Casimir bounds for Fe₇Mn₄ as an 11-site fragment of the honeycomb lattice

Sites 1, 2, 4, 6, 7, 10, 11 are Fe³⁺ (s = 5/2); sites 3, 5, 8, 9 are Mn²⁺ (s = 5/2). H = Σ J Sᵢ·Sⱼ over 11 bonds (model values, cm⁻¹):
J = 30 on 1–2
J = 10 on 1–4, 2–5, 3–4, 4–7, 7–8, 10–11
J = 4 on 5–6, 9–11
J = 1 on 5–8, 8–9
Bound E₀, the lowest of its 3.6×10⁸ energies, by splitting H into solvable pieces.

Bounds, including those in the coupled state's steps, are rounded outwards (lower ones down, upper ones up). Gaps, the slack and its shares come from the printed numbers.

If H is a sum of pieces, E₀ is at least the sum of their lowest eigenvalues. S(A) sums the spins on the sites A, so S(A)² = Σ s(s+1) + 2Σ Sᵢ·Sⱼ. Two such spins of sizes a and b, coupled to c (written a ⊗ b → c), have S(A)·S(B) = [c(c+1) − a(a+1) − b(b+1)]/2.

Minimizing each bond, E₀ ≥ −30×(5/2)×(5/2 + 1) − 6×10×(5/2)×(5/2 + 1) − 2×4×(5/2)×(5/2 + 1) − 2×(5/2)×(5/2 + 1) = −875. That would need S₄·S(1,3,7) = −3×8.75 = −26.25, below its minimum −21.25.

A star is a site with some of its neighbours. A linear program shares the couplings among stars:
  10 S₄·S(1,3,7) ≥ −10×(5/2)×(15/2 + 1) = −212.5
  S₈·S(5,7,9) ≥ −(5/2)×(15/2 + 1) = −21.25
  6 S₂·S(1,5) ≥ −6×(5/2)×(5 + 1) = −90
  4 S₅·S(2,6) ≥ −4×(5/2)×(5 + 1) = −60
  4 S₁₁·S(9,10) ≥ −4×(5/2)×(5 + 1) = −60
  24 S₁·S₂ ≥ −24×(5/2)×(5/2 + 1) = −210
  9 S₇·S₈ ≥ −9×(5/2)×(5/2 + 1) = −78.75
  6 S₁₀·S₁₁ ≥ −6×(5/2)×(5/2 + 1) = −52.5
Pairs in several pieces get their full J: 24 + 6 = 30 on 1–2; 6 + 4 = 10 on 2–5, 10–11; 9 + 1 = 10 on 7–8. So E₀ ≥ −212.5 − 21.25 − 90 − 60 − 60 − 210 − 78.75 − 52.5 = −785.

Any state's mean energy bounds E₀ from above. A collinear state with 2, 4, 6, 8, 11 down satisfies every bond and gives −187.5 − 6×62.5 − 2×25 − 2×6.25 = −625. In a coupled state Sᵢ acts as gᵢS(A) (projection theorem), with g = 1 at first. Joining A to B adds the energy K times the product S(A)·S(B), where K = Σ J gᵢgⱼ over the bonds between them:
  Align S(1,5) to 5: g = 1/2.
  Align S(3,7) to 5: g = 1/2.
  Align S(6,8) to 5: g = 1/2.
  Align S(9,10) to 5: g = 1/2.
  S(9,10) with S₁₁, 5 ⊗ 5/2 → 5/2: product (8.75 − 30 − 8.75)/2 = −15, K = 4×(1/2) + 10×(1/2) = 7, energy −105; g scales by (30 − 15)/8.75 = 12/7 and −5/7.
  S(1,5) with S₂, 5 ⊗ 5/2 → 5/2: product (8.75 − 30 − 8.75)/2 = −15, K = 30×(1/2) + 10×(1/2) = 20, energy −300; g scales by (30 − 15)/8.75 = 12/7 and −5/7.
  S(1,2,5) with S(3,7), 5/2 ⊗ 5 → 15/2: product (63.75 − 8.75 − 30)/2 = 12.5, K = 0, energy 0; g scales by (8.75 + 12.5)/63.75 = 1/3 and 2/3.
  S(1,2,3,5,7) with S₄, 15/2 ⊗ 5/2 → 5: product (30 − 63.75 − 8.75)/2 = −21.25, K = 10×(2/7) + 2×10×(1/3) = 200/21, energy −4250/21; g scales by (63.75 − 21.25)/30 = 17/12 and −5/12.
  S(1…5,7) with S(9,10,11), 5 ⊗ 5/2 → 15/2: product (63.75 − 30 − 8.75)/2 = 12.5, K = 0, energy 0; g scales by (30 + 12.5)/63.75 = 2/3 and 1/3.
  S(1…5,7,9,10,11) with S(6,8), 15/2 ⊗ 5 → 5/2: product (8.75 − 63.75 − 30)/2 = −42.5, K = 4×(17/63)×(1/2) + 1×(17/63)×(1/2) + 10×(17/54)×(1/2) + 1×(2/7)×(1/2) = 452/189, energy < −101.64.
So E₀ ≤ −105 − 300 − 4250/21 − 101.64 < −709.02, with S = 5/2.

method | certified E₀ | relative gap to −732.18
11 bonds | ≥ −875.00 | 20%
+ 17 stars | ≥ −785.00 | 7.2%
+ mixtures of S(A)², S(B)², S(A)·S(B) on pairs, ≤ 6 connected sites, stars or bicliques (0.4 s) | ≥ −785.00 | 7.2%
SDP, ⟨O†O⟩ ≥ 0 for O linear in the spins (55 moments, <0.1 s) | ≥ −875.01 | 20%
SDP, O quadratic (1595 moments, 2 s) | ≥ −734.04 | 0.25%
collinear | ≤ −625.00 | 15%
coupled | ≤ −709.02 | 3.2%
matrix-product state (80 multiplets kept, S = 5/2, 2 s) | ≤ −732.18 | 0

Uncertified ⟨Sᵢ·Sⱼ⟩ in the matrix-product state (coupled state in brackets): −7.92 (−7.50) on 1–2, −6.17 (−6.07) on 1–4, −6.57 (−7.50) on 2–5, −7.41 (−7.08) on 3–4, −6.73 (−7.08) on 4–7, −7.60 (−5.73) on 5–6, −5.68 (−5.73) on 5–8, −7.77 (−6.69) on 7–8, −5.20 (−6.07) on 8–9, −6.54 (−7.50) on 9–11, −8.08 (−7.50) on 10–11. The last split's slack, −732.18 + 785 = 52.82, divides among its pieces by how far their means in that state (from unrounded correlations) exceed their minima:
piece | mean | minimum | share
24 S₁·S₂ | −190 | −210 | 38%
10 S₄·S(1,3,7) | −203.0 | −212.5 | 18%
9 S₇·S₈ | −70.0 | −78.75 | 17%
6 S₁₀·S₁₁ | −48.5 | −52.5 | 8%
4 S₅·S(2,6) | −56.7 | −60 | 6%
6 S₂·S(1,5) | −86.9 | −90 | 6%
S₈·S(5,7,9) | −18.7 | −21.25 | 5%
4 S₁₁·S(9,10) | −58.5 | −60 | 3%
Rounding makes the shares total 101%.